Three-index conditions on a few orbitals: HCSi⁻ with Si–C at 2 Å, (10e, 9o)

The model geometry is linear, with these bond lengths in Å: Si–C 1.64; C–H 1.09. From there Si–C is set to 2 Å, the pieces moving rigidly. H is the Coulomb Hamiltonian of 10 electrons in the 9 natural orbitals of a ¹A₁ CASSCF/cc-pVDZ solution, with 6 inner orbitals (4 a₁, 1 b₁, 1 b₂) kept full. This finite model is defined by its integrals in double precision, and its lower bounds say nothing about the continuum.

Orbitals (C2v labels; main atomic weights):
1 (a₁): σ on Si; Si 3s 87%
2 (a₁): σ(C–H); H 1s 43%, C 2s 28%
3 (a₁): σ(Si–C); Si 3p 39%, C 2s 31%
4 (b₁), 5 (b₂): π(Si–C); C 2p 53%, Si 3p 46%
6 (b₁), 7 (b₂): π*(Si–C); Si 3p 52%, C 2p 47%
8 (a₁): σ*(Si–C); Si 3p 52%, C 2s 29%
9 (a₁): σ*(C–H); H 1s 47%, C 2p 39%

The determinant Φ with occupations |222220000⟩ lies at −327.1925 hartree. E is H's lowest singlet eigenvalue, in millihartree (mEh) from there, and −E will be called the correlation energy. On which orbitals must T1 and T2′ be imposed to mend the DQG lower bound?

Energy bounds are rounded outwards (lower ones down, upper ones up). The gaps and percentages that follow come from the printed numbers.

⟨H⟩ is linear in the one- and two-electron density matrices (the moments), so its minimum under conditions that every state obeys is a lower bound, here certified in interval arithmetic. The minimizing moments are called the optimum. With annihilators a, occupations n = a†a and their total N, ⟨B†B⟩ ≥ 0 for any linear combination B of monomials aa (D), a†a† (Q) or a†a (G). For aaa (T1) or a†aa (T2), the three-electron terms cancel in ⟨B†B + BB†⟩ ≥ 0. T2′ is ⟨B†B + CC†⟩ ≥ 0, where C is of type a†aa and B adds single annihilators to it. The moments are spin-invariant, and obey the sum rules ⟨X(N − 10)⟩ = ⟨XS_z⟩ = 0 for X = 1 or a†a.

Full CI (1,436 ¹A₁ functions) gives a state Ψ with the leading weights |222220000⟩ 0.813, |222022000⟩ 0.042, |222200200⟩ 0.042, |222111100⟩ 0.038, |221121010⟩ 0.011, |221210110⟩ 0.011 and occupations 1.991, 1.976, 1.951, 1.836, 1.836, 0.168, 0.168, 0.050, 0.023. Ψ proves E ≤ −163.54 and is numerically exact, so a lower bound's gap to that is its own slack. DQG gives E ≥ −189.5 in 0.3 s, a gap of 25.96 mEh, or 16% of the correlation energy.

Restricted to k orbitals, T1 and T2′ are matrices with one row for each operator, or k(2k² − k + 1) spin-adapted rows. The DQG optimum, with (uncertified) occupations 1.979, 1.964, 1.940, 1.828, 1.828, 0.184, 0.184, 0.062, 0.032, violates them by over 10⁻⁵ on 7 of the 36 pairs, 61 of the 84 triples and 125 of the 126 quadruples of orbitals. An eigenvalue is the least value of a condition's mean square over B with coefficients of norm 1. Each line below adds the conditions on one of the most violated sets to DQG, or on all sets of a size at once, as separate matrices.
orbitals | rows | lowest eigenvalue | E ≥ | DQG gap closed
{4,7} | 14 | −0.0072 | −189.5 | 0%
{5,6} | 14 | −0.0072 | −189.5 | 0%
{3,4,7} | 48 | −0.0096 | −189.5 | 0%
{3,5,6} | 48 | −0.0096 | −189.5 | 0%
{4,7,8} | 48 | −0.0094 | −189.5 | 0%
{2,3,8,9} | 116 | −0.012 | −184.8 | 18%
{3,4,6,7} | 116 | −0.012 | −189.3 | 0.8%
{3,5,6,7} | 116 | −0.012 | −189.3 | 0.8%
{4,6,7,8} | 116 | −0.011 | −189.3 | 0.8%
all pairs | 504 | – | −189.3 | 0.8%
all triples | 4032 | – | −187.8 | 6.5%

Now grow the best of those quadruples, 2 [σ(C–H)], 3 [σ(Si–C)], 8 [σ*(Si–C)] and 9 [σ*(C–H)], by adding each time the orbital that exposes the lowest eigenvalue. The DQG optimum violates T1 on the set. Take B₁ = a₉↑a₈↑a₂↑ and B₂ = a₉↑a₈↑a₃↑ (braces are anticommutators).
rounded mean of | Ψ | DQG
{B₁†, B₁} = n₂↑n₈↑n₉↑ + (1−n₂↑)(1−n₈↑)(1−n₉↑) = 1 − n₂↑ − n₈↑ − n₉↑ + n₂↑n₈↑ + n₂↑n₉↑ + n₈↑n₉↑ | 0.0024 | 0.0034
{B₂†, B₂} = n₃↑n₈↑n₉↑ + (1−n₃↑)(1−n₈↑)(1−n₉↑) | 0.0050 | 0.0030
{B₁†, B₂} = [n₈↑n₉↑ − (1−n₈↑)(1−n₉↑)]a†₂↑a₃↑ = −(1 − n₈↑ − n₉↑)a†₂↑a₃↑ | 0.0025 | 0.0050
In the last column the cross term's size exceeds the Cauchy–Schwarz limit √(0.0034×0.0030) = 0.0032. For B = B₁ − B₂, ⟨B†B + BB†⟩ = 0.0034 + 0.0030 − 2×0.0050 = −0.0036, against 0.0024 in Ψ.
The DQG optimum violates T2′ on the set. Take B₁ = a†₂↓a₉↑a₃↓ and B₂ = a†₂↓a₈↓a₂↑.
rounded mean of | Ψ | DQG
{B₁†, B₁} = (1−n₂↓)n₃↓n₉↑ + n₂↓(1−n₃↓)(1−n₉↑) = n₂↓ − n₂↓n₃↓ − n₂↓n₉↑ + n₃↓n₉↑ | 0.0293 | 0.0269
{B₂†, B₂} = n₂↑(1−n₂↓)n₈↓ + (1−n₂↑)n₂↓(1−n₈↓) | 0.0051 | 0.0007
{B₁†, B₂} = [(1−n₂↓) + n₂↓]a†₃↓a†₉↑a₈↓a₂↑ = a†₃↓a†₉↑a₈↓a₂↑ | 0.0050 | 0.0079
In the last column the cross term's size exceeds the Cauchy–Schwarz limit √(0.0269×0.0007) = 0.0043. For B = B₁ − 3B₂, ⟨B†B + BB†⟩ = 0.0269 + 9×0.0007 − 6×0.0079 = −0.0142, against 0.0452 in Ψ. With 116 rows on {2,3,8,9} (0.4 s), E ≥ −184.8: 18% of the DQG gap is closed.

Adding orbital 1, 4, 5, 6 or 7 would expose an eigenvalue of −0.0071, −0.0018, −0.0018, −0.0023 or −0.0023, so 1 [σ on Si] is next. The previous optimum violates T1 on the enlarged set. Take B₁ = a₉↑a₂↑a₁↑ and B₂ = a₉↑a₃↑a₂↑.
rounded mean of | Ψ | optimum
{B₁†, B₁} = n₁↑n₂↑n₉↑ + (1−n₁↑)(1−n₂↑)(1−n₉↑) = 1 − n₁↑ − n₂↑ − n₉↑ + n₁↑n₂↑ + n₁↑n₉↑ + n₂↑n₉↑ | 0.0029 | 0.0021
{B₂†, B₂} = n₂↑n₃↑n₉↑ + (1−n₂↑)(1−n₃↑)(1−n₉↑) | 0.0011 | 0.0002
{B₁†, B₂} = −[n₂↑n₉↑ − (1−n₂↑)(1−n₉↑)]a†₁↑a₃↑ = (1 − n₂↑ − n₉↑)a†₁↑a₃↑ | −0.0001 | −0.0016
In the last column the cross term's size exceeds the Cauchy–Schwarz limit √(0.0021×0.0002) = 0.0006. For B = B₁ + 2B₂, ⟨B†B + BB†⟩ = 0.0021 + 4×0.0002 − 4×0.0016 = −0.0035, against 0.0069 in Ψ.
The previous optimum violates T2′ on the enlarged set. Take B₁ = n₁↑a₈↑, B₂ = n₁↓a₈↑ and B₃ = a†₁↓a₈↓a₁↑.
rounded mean of | Ψ | optimum
{B₁†, B₁} = n₁↑n₈↑ + n₁↑(1−n₈↑) = n₁↑ | 0.9957 | 0.9891
{B₂†, B₂} = n₁↓n₈↑ + n₁↓(1−n₈↑) | 0.9957 | 0.9891
{B₃†, B₃} = n₁↑(1−n₁↓)n₈↓ + (1−n₁↑)n₁↓(1−n₈↓) | 0.0016 | −0.0001
{B₁†, B₂} = n₁↑n₁↓n₈↑ + n₁↑n₁↓(1−n₈↑) = n₁↑n₁↓ | 0.9939 | 0.9877
{B₁†, B₃} = −a†₁↓a₈↓a₁↑a†₁↑a†₈↑a₁↑ = a†₁↓a†₈↑a₈↓a₁↑ | 0.0002 | 0.0015
{B₂†, B₃} = −a†₁↓a†₈↑a₁↓a†₁↓a₈↓a₁↑ = −a†₁↓a†₈↑a₈↓a₁↑ | −0.0002 | −0.0015
The last column's −0.0001 for B₃ is already impossible, and the cross terms make it worse. For B = B₁ − B₂ − B₃, ⟨B†B + BB†⟩ = 0.9891 + 0.9891 − 0.0001 − 2×0.9877 − 2×0.0015 − 2×0.0015 = −0.0033, against 0.0044 in Ψ. With 230 rows on {1,2,3,8,9} (0.6 s), E ≥ −182.03: 29% of the DQG gap is closed.

Adding orbital 4, 5, 6 or 7 would expose an eigenvalue of −0.0018, −0.0018, −0.0023 or −0.0023, so 6 [π*(Si–C)] is next. With 402 rows on {1,2,3,6,8,9} (0.8 s), E ≥ −181.74: 30% of the DQG gap is closed.

Adding orbital 4, 5 or 7 would expose an eigenvalue of −0.010, −0.010 or −0.0087, so 5 [π(Si–C)] is next. The previous optimum violates T1 on the enlarged set. Take B₁ = a₉↑a₆↓a₆↑, B₂ = a₉↑a₅↓a₅↑, B₃ = a₈↑a₂↓a₂↑ and B₄ = a₉↑a₂↓a₂↑, with {B₁†, B₃} = {B₂†, B₃} = 0.
rounded mean of | Ψ | optimum
{B₁†, B₁} = n₆↑n₆↓n₉↑ + (1−n₆↑)(1−n₆↓)(1−n₉↑) = 1 − n₆↑ − n₆↓ − n₉↑ + n₆↑n₆↓ + n₆↑n₉↑ + n₆↓n₉↑ | 0.879590 | 0.876684
{B₂†, B₂} = n₅↑n₅↓n₉↑ + (1−n₅↑)(1−n₅↓)(1−n₉↑) | 0.061285 | 0.060887
{B₃†, B₃} = n₂↑n₂↓n₈↑ + (1−n₂↑)(1−n₂↓)(1−n₈↑) | 0.028407 | 0.032265
{B₄†, B₄} = n₂↑n₂↓n₉↑ + (1−n₂↑)(1−n₂↓)(1−n₉↑) | 0.003063 | 0.004438
{B₁†, B₂} = [n₉↑ + (1−n₉↑)]a†₆↑a†₆↓a₅↓a₅↑ = a†₆↑a†₆↓a₅↓a₅↑ | −0.017022 | 0.011538
{B₁†, B₄} = [n₉↑ + (1−n₉↑)]a†₆↑a†₆↓a₂↓a₂↑ = a†₆↑a†₆↓a₂↓a₂↑ | −0.015486 | −0.026726
{B₂†, B₄} = [n₉↑ + (1−n₉↑)]a†₅↑a†₅↓a₂↓a₂↑ = a†₅↑a†₅↓a₂↓a₂↑ | 0.004524 | 0.009689
{B₃†, B₄} = [n₂↑n₂↓ − (1−n₂↑)(1−n₂↓)]a†₈↑a₉↑ = −(1 − n₂↑ − n₂↓)a†₈↑a₉↑ | 0.006067 | 0.008008
For B = B₁ − 5B₂ − 7B₃ + 29B₄, the last column gives ⟨B†B + BB†⟩ = 0.876684 + 25×0.060887 + 49×0.032265 + 841×0.004438 − 10×0.011538 − 58×0.026726 − 290×0.009689 − 406×0.008008 = −0.014344, against 1.876511 in Ψ.
The previous optimum violates T2′ on the enlarged set. Take B₁ = a†₁↓a₆↑a₅↓, B₂ = a†₁↓a₆↓a₅↑, B₃ = a†₅↑a₆↑a₁↑ and B₄ = a†₅↓a₆↓a₁↑, with {B₁†, B₄} = {B₂†, B₃} = 0.
rounded mean of | Ψ | optimum
{B₁†, B₁} = (1−n₁↓)n₅↓n₆↑ + n₁↓(1−n₅↓)(1−n₆↑) = n₁↓ − n₁↓n₅↓ − n₁↓n₆↑ + n₅↓n₆↑ | 0.06047 | 0.06408
{B₂†, B₂} = (1−n₁↓)n₅↑n₆↓ + n₁↓(1−n₅↑)(1−n₆↓) | 0.06068 | 0.06341
{B₃†, B₃} = n₁↑(1−n₅↑)n₆↑ + (1−n₁↑)n₅↑(1−n₆↑) | 0.01966 | 0.01323
{B₄†, B₄} = n₁↑(1−n₅↓)n₆↓ + (1−n₁↑)n₅↓(1−n₆↓) | 0.01987 | 0.01257
{B₁†, B₂} = [(1−n₁↓) + n₁↓]a†₅↓a†₆↑a₆↓a₅↑ = a†₅↓a†₆↑a₆↓a₅↑ | 0.00478 | 0.01170
{B₁†, B₃} = [n₆↑ + (1−n₆↑)]a†₅↑a†₅↓a₁↓a₁↑ = a†₅↑a†₅↓a₁↓a₁↑ | 0.00712 | 0.00963
{B₂†, B₄} = −[n₆↓ + (1−n₆↓)]a†₅↑a†₅↓a₁↓a₁↑ = −a†₅↑a†₅↓a₁↓a₁↑ | −0.00712 | −0.00963
{B₃†, B₄} = −[n₁↑ + (1−n₁↑)]a†₅↓a†₆↑a₆↓a₅↑ = −a†₅↓a†₆↑a₆↓a₅↑ | −0.00478 | −0.01170
For B = B₁ − B₂ − 5B₃ − 5B₄, the last column gives ⟨B†B + BB†⟩ = 0.06408 + 0.06341 + 25×0.01323 + 25×0.01257 − 2×0.01170 − 10×0.00963 − 10×0.00963 − 50×0.01170 = −0.02851, against 0.71844 in Ψ. With 644 rows on {1,2,3,5,6,8,9} (1.2 s), E ≥ −180.40: 35% of the DQG gap is closed.

Adding orbital 4 or 7 would expose an eigenvalue of −0.011 or −0.014, so 7 [π*(Si–C)] is next. With 968 rows on {1,2,3,5,6,7,8,9} (2.2 s), E ≥ −174.66: 57% of the DQG gap is closed.

Orbital 4 [π(Si–C)] comes last. With 1,386 rows on {1,2,3,4,5,6,7,8,9} (4.1 s), E ≥ −165.89: 91% of the DQG gap is closed, and 2.35 mEh (1.4% of the correlation energy) is left.

Leaving one orbital out loses part of the full gain, from DQG to T1 and T2′ on all orbitals:
orbital | occupation in Ψ | E ≥ | share of the full gain lost
1 [σ on Si] | 1.991 | −175.88 | 42%
2 [σ(C–H)] | 1.976 | −179.82 | 59%
3 [σ(Si–C)] | 1.951 | −181.19 | 65%
4 [π(Si–C)] | 1.836 | −174.66 | 37%
5 [π(Si–C)] | 1.836 | −174.66 | 37%
6 [π*(Si–C)] | 0.168 | −174.69 | 37%
7 [π*(Si–C)] | 0.168 | −174.69 | 37%
8 [σ*(Si–C)] | 0.050 | −179.39 | 57%
9 [σ*(C–H)] | 0.023 | −176.46 | 45%

So 8 of the 9 orbitals, with 70% of the rows, bring 63% of what all 9 gain.